Seven quantum particles joined as a network of 13 bonds: bounds from springs

Seven distinguishable particles of mass 1 move in the two-dimensional continuum at zero total momentum. They are bonded along 12, 15, 16, 17, 23, 34, 36, 37, 45, 46, 47, 56, 57, and H = Σpᵢ²/2mᵢ + Σ_bonds v(r), with ħ = 1. Bound the ground-state energy E for v = −1/√r and v = r⁴.

Bounds are rounded outwards (lower ones down, upper ones up), and the constants in their formulas in the safe direction. Percentages come from the printed numbers.

If the kinetic energy is at least Σap², with each p conjugate to its bond, then E is at least the sum of the lowest levels e(a) of ap² + v. The naive split divides each particle's 1/2m equally among its bonds. Any springs kr²/2 on the bonds give a split that wastes nothing: if their ground state has ⟨r²⟩ = D on a bond, then a = kD²/2 and p = Σₗ⟨rₗ·r⟩pₗ/⟨r²⟩ (optimized Hall–Post). In the tables D, a and e are rounded down in turn, and sums count each bond of a row. For k = 1 the normal modes' z = ω² solve (z − 4)(z² − 9z + 19)(z³ − 13z² + 51z − 56) = 0, and are 1.84, 3.38, 4, 4.77, 5.62, 6.39, so Σω = ΣD ≈ 12.28.
bonds | naive a | D | a
12, 23 | 1/8 + 1/4 = 3/8 | 1.08972 | 0.59374
15, 34 | 1/8 + 1/8 = 1/4 | 0.91865 | 0.42195
16, 17, 36, 37 | 1/8 + 1/8 = 1/4 | 0.92839 | 0.43095
45 | 1/8 + 1/8 = 1/4 | 0.91116 | 0.41510
46, 47, 56, 57 | 1/8 + 1/8 = 1/4 | 0.90886 | 0.41301

For v = −1/√r, scaling gives e(a) ≥ −0.645655/a^(1/3). The best springs obey k ∝ 1/D^(5/4), solved by iteration (0.06 s) and rounded.
bond | naive e | e at k = 1 | tuned k | D | a | e
12 (×2) | −0.896 | −0.76819 | 0.64 | 1.31007 | 0.54921 | −0.78842
15 (×2) | −1.025 | −0.86083 | 0.96 | 0.94559 | 0.42918 | −0.85597
16 (×4) | −1.025 | −0.85479 | 0.94 | 0.96390 | 0.43667 | −0.85104
45 | −1.025 | −0.86554 | 1 | 0.91557 | 0.41913 | −0.86275
46 (×4) | −1.025 | −0.86699 | 1 | 0.91651 | 0.41999 | −0.86216
Summing over bonds gives E ≥ −13.067 (naive), −11.01070 (k = 1) and −11.00433 (tuned k). Parabolas α + 0.211 kr²/2 that touch v lie above it, so envelope theory gives Σα + Σω ≤ −13.426 + 11.699 × √0.211, and E ≤ −8.052. A Gaussian with variances sD has ⟨H⟩ ≤ 2.9246/s − 13.442/s^(1/4), so E ≤ −10.559 at s = 0.831. Write it as exp(−ρ²/4s). Any function of this hyperradius ρ sees at most −0.97487∇² − 24.347/√ρ in 12 dimensions, the operator that reproduces those terms, so E ≤ −10.644.
Thus −11.00433 ≤ E ≤ −10.644. Relative to the best upper bound, the three splits fall short by 23%, 3.4% and 3.4%, and the envelope misses by 24%. Tuning the springs closes 2% of the gap left at k = 1.

For v = r⁴, scaling gives e(a) ≥ 2.34482 a^(2/3). The best springs obey k ∝ D, solved by iteration (0.06 s) and rounded.
bond | naive e | e at k = 1 | tuned k | D | a | e
12 (×2) | 1.219 | 1.65643 | 1 | 1.10277 | 0.60805 | 1.68294
15 (×2) | 0.930 | 1.31911 | 0.88 | 0.97393 | 0.41735 | 1.30951
16 (×4) | 0.930 | 1.33780 | 0.89 | 0.98095 | 0.42820 | 1.33211
45 | 0.930 | 1.30480 | 0.88 | 0.97072 | 0.41461 | 1.30377
46 (×4) | 0.930 | 1.30041 | 0.88 | 0.96765 | 0.41199 | 1.29827
Summing over bonds gives E ≥ 12.668 (naive), 17.80872 (k = 1) and 17.81019 (tuned k). Parabolas α + 2.69 kr²/2 that touch v lie below it, so envelope theory gives Σα + Σω ≥ −4.790 + 11.672 × √2.69, and E ≥ 14.353. A Gaussian with variances sD has ⟨H⟩ ≤ 2.9181/s + 102.93 s², so E ≤ 18.087 at s = 0.242. Functions of its hyperradius see at most −0.97270∇² + 0.61268 ρ⁴ in 12 dimensions, so E ≤ 18.002.
Thus 17.81019 ≤ E ≤ 18.002. Relative to the best upper bound, the three splits fall short by 30%, 1.1% and 1.1%, and the envelope misses by 20%. Tuning the springs closes under 1% of the gap left at k = 1.